Weighted Anderson clusters for the spin-½ Heisenberg chain of linked three-pointed stars

Each cell n ∈ ℤ has spins aₙ, bₙ, cₙ and dₙ of length ½ (ħ = 1), and

H = Σₙ [aₙ·bₙ + bₙ·cₙ + bₙ·dₙ − 0.5 dₙ·aₙ₊₁].

Bound the ground-state energy per cell, e, by sharing each coupling among its copies in a finite cluster, equally and then optimally.

Gaps and percentage ranges come from the printed, rounded bounds, and the ranges are rounded outwards (lower ends down, upper ends up).

If the translates of K add up to H, then e is at least K's lowest level. All bounds are verified and rounded outwards. On the consecutive sites a₁, b₁, c₁, d₁, a₂ (written a₁…a₂), equal shares give

K = a₁·b₁ + b₁·c₁ + b₁·d₁ − (1/2) d₁·a₂.

For total spin 3/2, with a₁ + b₁, a₁ + b₁ + c₁ and a₁ + b₁ + c₁ + d₁ of lengths (0, ½, 1), (1, ½, 1), (1, 3/2, 1) or (1, 3/2, 2), the matrix is [[−7/8, √3/3, √6/6, 0], [√3/3, −5/24, −√2/6, 0], [√6/6, −√2/6, 7/48, −√15/16], [0, 0, −√15/16, 15/16]]. The sectors of K begin at −1.151 for total spin ½ (5 multiplets), −1.359 for 3/2 (4) and 0.625 for 5/2 (1). The lowest is a root of 512λ³ + 64λ² − 744λ + 155. So e ≥ −1.359.

On a₁…d₂, equal shares give

K = (1/2) (a₁·b₁ + a₂·b₂ + b₁·c₁ + b₂·c₂ + b₁·d₁ + b₂·d₂) − (1/2) d₁·a₂.

The sectors of K begin at −1.179 for total spin 0 (14 multiplets), −1.276 for 1 (28), −1.3489 for 2 (20), −0.375 for 3 (7) and 0.625 for 4 (1). So e ≥ −1.3489.

The lowest multiplet has ⟨a₁·b₁⟩ = −0.44 and ⟨a₂·b₂⟩ = −0.37; ⟨b₁·d₁⟩ = −0.37 and ⟨b₂·d₂⟩ = −0.44. To first order, moving part of a positive coupling to a copy with a higher mean raises the level. Optimizing and rounding gives

K = 0.45 a₁·b₁ + 0.55 a₂·b₂ + 0.5 b₁·c₁ + 0.5 b₂·c₂ + 0.55 b₁·d₁ + 0.45 b₂·d₂ − 0.5 d₁·a₂.

The sectors of K begin at −1.189 for total spin 0, −1.274 for 1, −1.3463 for 2, −0.377 for 3 and 0.625 for 4. So e ≥ −1.3463. This cluster's −1.3462 in the table below uses the shares before rounding.

Matrix-product states of bond dimension χ give e ≤ −1.3418 (χ = 2) and −1.3434 (χ = 4 to 48). For 13 of the 35 clusters tried, picked by their results, the table has the lower bound with equal shares, that level's total spin, and the bound with optimized shares. A gap is the distance to −1.3434 as a fraction of |e| ≈ 1.3434.

cluster | spins | states | equal shares | total spin | gap | optimized | gap | time
a₁…a₂ | 5 | 32 | −1.359 | 3/2 | 1.2% | −1.359 | 1.2% | 0.01 s
d₁…a₃ | 6 | 64 | −1.357 | 2 | 1.0% | −1.357 | 1.0% | 0.01 s
d₁…b₃ | 7 | 128 | −1.530 | 3/2 | 14% | −1.357 | 1.0% | 0.04 s
a₁…d₂ | 8 | 256 | −1.3489 | 2 | 0.41% | −1.3462 | 0.21% | 0.07 s
a₁…a₃ | 9 | 512 | −1.3510 | 5/2 | 0.57% | −1.3462 | 0.21% | 0.09 s
b₁…b₃ | 9 | 512 | −1.555 | 3/2 | 16% | −1.356 | 0.94% | 0.09 s
c₁…c₃ | 9 | 512 | −1.478 | degenerate | 10% | −1.356 | 0.94% | 0.1 s
d₁…d₃ | 9 | 512 | −1.3510 | 5/2 | 0.57% | −1.3462 | 0.21% | 0.09 s
c₁…d₃ | 10 | 1024 | −1.3510 | degenerate | 0.57% | −1.3462 | 0.21% | 0.1 s
c₁…a₄ | 11 | 2048 | −1.3519 | degenerate | 0.63% | −1.3462 | 0.21% | 0.2 s
a₁…d₃ | 12 | 4096 | −1.3463 | 3 | 0.22% | −1.3447 | 0.097% | 0.4 s
a₁…a₄ | 13 | 8192 | −1.3485 | 7/2 | 0.38% | −1.3447 | 0.097% | 3 s
d₁…a₅ | 14 | 16384 | −1.3498 | 4 | 0.48% | −1.3447 | 0.097% | 6 s

So −1.3447 ≤ e ≤ −1.3434. The lower bound comes from the row a₁…d₃, by a separate certificate that is not printed. Optimized, a₁…d₂ already beats the −1.3463 of twelve spins with equal shares. The cluster c₁…c₃, which cuts b₁·c₁, b₁·d₁ on the left and b₃·d₃ on the right, leaves an optimized gap of 0.0126, which is 4.5 times the 0.0028 of a₁…a₃, which cuts d₀·a₁ on the left and a₃·b₃ on the right.

On a₁…d₃, the rounded shares below, listed from left to right, prove e ≥ −1.3448. This cluster's −1.3447 in the table above uses the shares before rounding. At the optimum, some state of the lowest level gives all copies of a term one mean. The means are uncertified.

term | copies' means at equal shares | new shares | common mean at the optimum | trial state
aₙ·bₙ | −0.43, −0.39, −0.38 | 0.22, 0.51, 0.27 | −0.402 | −0.401
bₙ·cₙ | −0.43, −0.45, −0.43 | 0.25, 0.5, 0.25 | −0.440 | −0.442
bₙ·dₙ | −0.38, −0.39, −0.43 | 0.27, 0.51, 0.22 | −0.402 | −0.401
dₙ·aₙ₊₁ | 0.21, 0.21 | −0.25, −0.25 | 0.202 | 0.198

The classical energy is −0.875, so fluctuations deepen it by 53.5 to 53.7%. Linear spin-wave theory gives −1.3195, above [−1.3447, −1.3434].

With coupling J on dₙ·aₙ₊₁, the cluster a₁…d₂ has these rounded best shares. The upper bounds use χ ≤ 16.

J | equal-share bound | shares of aₙ·bₙ | bₙ·cₙ | bₙ·dₙ | e ≥ | e ≤
−0.25 | −1.2970 | 0.48, 0.52 | 0.5, 0.5 | 0.52, 0.48 | −1.29609 | −1.29520
−0.75 | −1.4038 | 0.45, 0.55 | 0.5, 0.5 | 0.55, 0.45 | −1.3991 | −1.3939
−1 | −1.461 | 0.45, 0.55 | 0.5, 0.5 | 0.55, 0.45 | −1.4542 | −1.4463
−1.5 | −1.578 | 0.4, 0.6 | 0.5, 0.5 | 0.6, 0.4 | −1.568 | −1.555